A moment hierarchy for Mn₁₂ as a cubane inside an eight-membered ring

Sites 1, 2, 3, 4 are Mn⁴⁺ (s = 3/2); sites 5…12 are Mn³⁺ (s = 2). H = Σ J Sᵢ·Sⱼ over 26 bonds (model values, cm⁻¹):
J = 150 on 1–5, 2–7, 3–9, 4–11
J = 60 on 1–2, 1–3, 1–4, 1–6, 1–12, 2–3, 2–4, 2–6, 2–8, 3–4, 3–8, 3–10, 4–10, 4–12
J = −45 on 5–6, 5–12, 6–7, 7–8, 8–9, 9–10, 10–11, 11–12
It has 1.0×10⁸ states and 8 site symmetries. Enclose its ground-state energy E₀.

Bounds, including those in the coupled state's steps, are rounded outwards (lower ones down, upper ones up). Gaps and percentages come from the printed bounds.

Luttinger–Tisza. As a matrix, J + diag(μ) ⪰ 0 for μ = 345 on {1,2,3,4}, 186 on {5,7,9,11} and 137 on {6,8,10,12}. Then H + ½Σ μSᵢ² is a sum of squares, and E₀ ≥ −½Σ μ s(s+1) = −½(4×345×3.75 + 4×186×6 + 4×137×6) ≥ −6463.5. With s² instead, unentangled states have ⟨H⟩ ≥ −4136.5.

Or split H into solvable pieces and their symmetry images, and add up the minima. S(A) sums the spins on the sites A:
  30 S(1,2,3,4)² ≥ 0
  60 S₁·S(5,6) ≥ −60×(3/2)×(4 + 1) = −450 [8 images]
  30 S₁·S₅ ≥ −30×(3/2)×(2 + 1) = −135; likewise S₂·S₇, S₃·S₉ and S₄·S₁₁
  −45 S₅·S₆ ≥ −45×2×2 = −180; likewise S₅·S₁₂, S₆·S₇, S₇·S₈, S₈·S₉, S₉·S₁₀, S₁₀·S₁₁ and S₁₁·S₁₂
Pairs in several pieces get their full J: 2×60 + 30 = 150 on 1–5 (and pairs equivalent by symmetry). Subtract the squares' s(s+1) terms, 120×3.75 = 450. So E₀ ≥ −8×450 − 4×135 − 8×180 − 450 = −6030. Luttinger–Tisza's optimum would make 60 S₁·S(5,6) ≈ −489, below its minimum.

From above, couple spins of sizes a and b to c (a ⊗ b → c), step by step. In a coupled state Sᵢ acts as gᵢS(A) (projection theorem), with g = 1 at first. Joining A to B adds the energy K times the product S(A)·S(B), where K = Σ J gᵢgⱼ over the bonds between them:
  Align S(5,12) to 4: g = 1/2, inner bonds −45×4 = −180.
  Align S(6,7) to 4: g = 1/2, inner bonds −45×4 = −180.
  Align S(8,9) to 4: g = 1/2, inner bonds −45×4 = −180.
  Align S(10,11) to 4: g = 1/2, inner bonds −45×4 = −180.
  S₂ with S(6,7), 3/2 ⊗ 4 → 5/2: product (8.75 − 3.75 − 20)/2 = −7.5, K = 60×(1/2) + 150×(1/2) = 105, energy −787.5; g scales by (3.75 − 7.5)/8.75 = −3/7 and 10/7.
  S₁ with S(5,12), 3/2 ⊗ 4 → 5/2: product (8.75 − 3.75 − 20)/2 = −7.5, K = 150×(1/2) + 60×(1/2) = 105, energy −787.5; g scales by (3.75 − 7.5)/8.75 = −3/7 and 10/7.
  S₃ with S(8,9), 3/2 ⊗ 4 → 5/2: product (8.75 − 3.75 − 20)/2 = −7.5, K = 60×(1/2) + 150×(1/2) = 105, energy −787.5; g scales by (3.75 − 7.5)/8.75 = −3/7 and 10/7.
  S₄ with S(10,11), 3/2 ⊗ 4 → 5/2: product (8.75 − 3.75 − 20)/2 = −7.5, K = 60×(1/2) + 150×(1/2) = 105, energy −787.5; g scales by (3.75 − 7.5)/8.75 = −3/7 and 10/7.
  S(1,5,12) with S(4,10,11), 5/2 ⊗ 5/2 → 5: product (30 − 8.75 − 8.75)/2 = 6.25, K = 60×(−3/7)×(−3/7) + 60×(−3/7)×(5/7) − 45×(5/7)×(5/7) = −1485/49, energy < −189.4; g scales by 1/2 and 1/2.
  S(2,6,7) with S(3,8,9), 5/2 ⊗ 5/2 → 5: product (30 − 8.75 − 8.75)/2 = 6.25, K = 60×(−3/7)×(−3/7) + 60×(−3/7)×(5/7) − 45×(5/7)×(5/7) = −1485/49, energy < −189.4; g scales by 1/2 and 1/2.
  S(1,4,5,10,11,12) with S(2,3,6,7,8,9), 5 ⊗ 5 → 10: product (110 − 30 − 30)/2 = 25, K = 4×60×(−3/14)×(−3/14) + 2×60×(−3/14)×(5/14) − 2×45×(5/14)×(5/14) = −135/14, energy −3375/14.
So E₀ ≤ −4×180 − 4×787.5 − 2×189.4 − 3375/14 < −4489.8, with S = 10.

Matrix-product states of spin 10 keeping 10, 30, 100 and 300 multiplets (10 s) certify E₀ ≤ −4773.6, −4791.4, −4792.2 and −4792.2. From below, minimize ⟨H⟩ over moments that obey ⟨O†O⟩ ≥ 0 for O in a growing span of operators, and two commutator conditions that any ground state meets. Quadratics are Sᵢ·Sⱼ, Sᵢ×Sⱼ and the symmetric traceless tensors SᵢᵃSⱼᵇ (also with i = j). Gaps are relative to the best trial energy, −4792.2:
  the identity and the 12 spins, which is Luttinger–Tisza with the best μ (13 moments, <0.1 s): E₀ ≥ −6438.3, gap 34%
  + quadratics on the 26 bonds (163 moments, 0.2 s): E₀ ≥ −4889.5, gap 2.0%
  + quadratics on 54 pairs within distance 2 (320 moments, 0.7 s): E₀ ≥ −4852.1, gap 1.2%
  + quadratics on all 66 pairs (330 moments, 1 s): E₀ ≥ −4846.1, gap 1.1%
  + ⟨[H, Sᵢ·Sⱼ×Sₖ]⟩ = 0 (330 moments, 0.9 s): E₀ ≥ −4844.9, gap 1.1%
  + ⟨[O†, [H, O]]⟩ ≥ 0 (330 moments, 4 s): E₀ ≥ −4839.2, gap 0.98%
  + Sᵢ(Sⱼ·Sₖ) and Sᵢ·Sⱼ×Sₖ on connected sites (2624 moments, 26 s): E₀ ≥ −4800.4, gap 0.17%
So −400.04 ≤ E₀/12 ≤ −399.35. Entanglement gains at least −4136.5 + 4792.2 = 655.7 cm⁻¹, and the enclosure's width, 8.2, is 1.3% of that.

The quadratics gain 1592.2 in reaching −4846.1. That bound falls to −5004.8 (10% of the gain lost) without Sᵢ·Sⱼ, falls to −5931.0 (68% of the gain lost) without Sᵢ×Sⱼ and barely changes without the tensors.

Uncertified mean ⟨Sᵢ·Sⱼ⟩ in the last relaxation (trial state in brackets), for 50 of the 66 pairs:
  distance 1: 0.70 (0.83) on 4 pairs like 1–2, −0.27 (0.07) on 2 pairs like 1–3, −3.95 (−3.97) on 4 pairs like 1–5, −2.70 (−2.76) on 8 pairs like 1–6, 3.52 (3.60) on 8 pairs like 5–6
  distance 2: −1.23 (−1.42) on 8 pairs like 1–7, −0.77 (−1.18) on 8 pairs like 1–8
  distance 3: 1.88 (2.48) on 8 pairs like 5–8
The pieces' gap of 26% arises as the trial state's unrounded correlations give 30 S(1,2,3,4)² ≈ 659 against 0, 60 S₁·S(5,6) ≈ −404 against −450, 30 S₁·S₅ ≈ −119 against −135 and −45 S₅·S₆ ≈ −162 against −180.

With ⟨H⟩ at most the trial energy, quadratics and commutators certify that in any ground state ⟨Sᵢ·Sⱼ⟩, averaged over the 8 pairs like 5–6, is in [2.87, 3.7], out of [−6, 4]. Likewise 6.5 ≤ S(S+1) ≤ 117.5, so the total spin is between 3 and 10.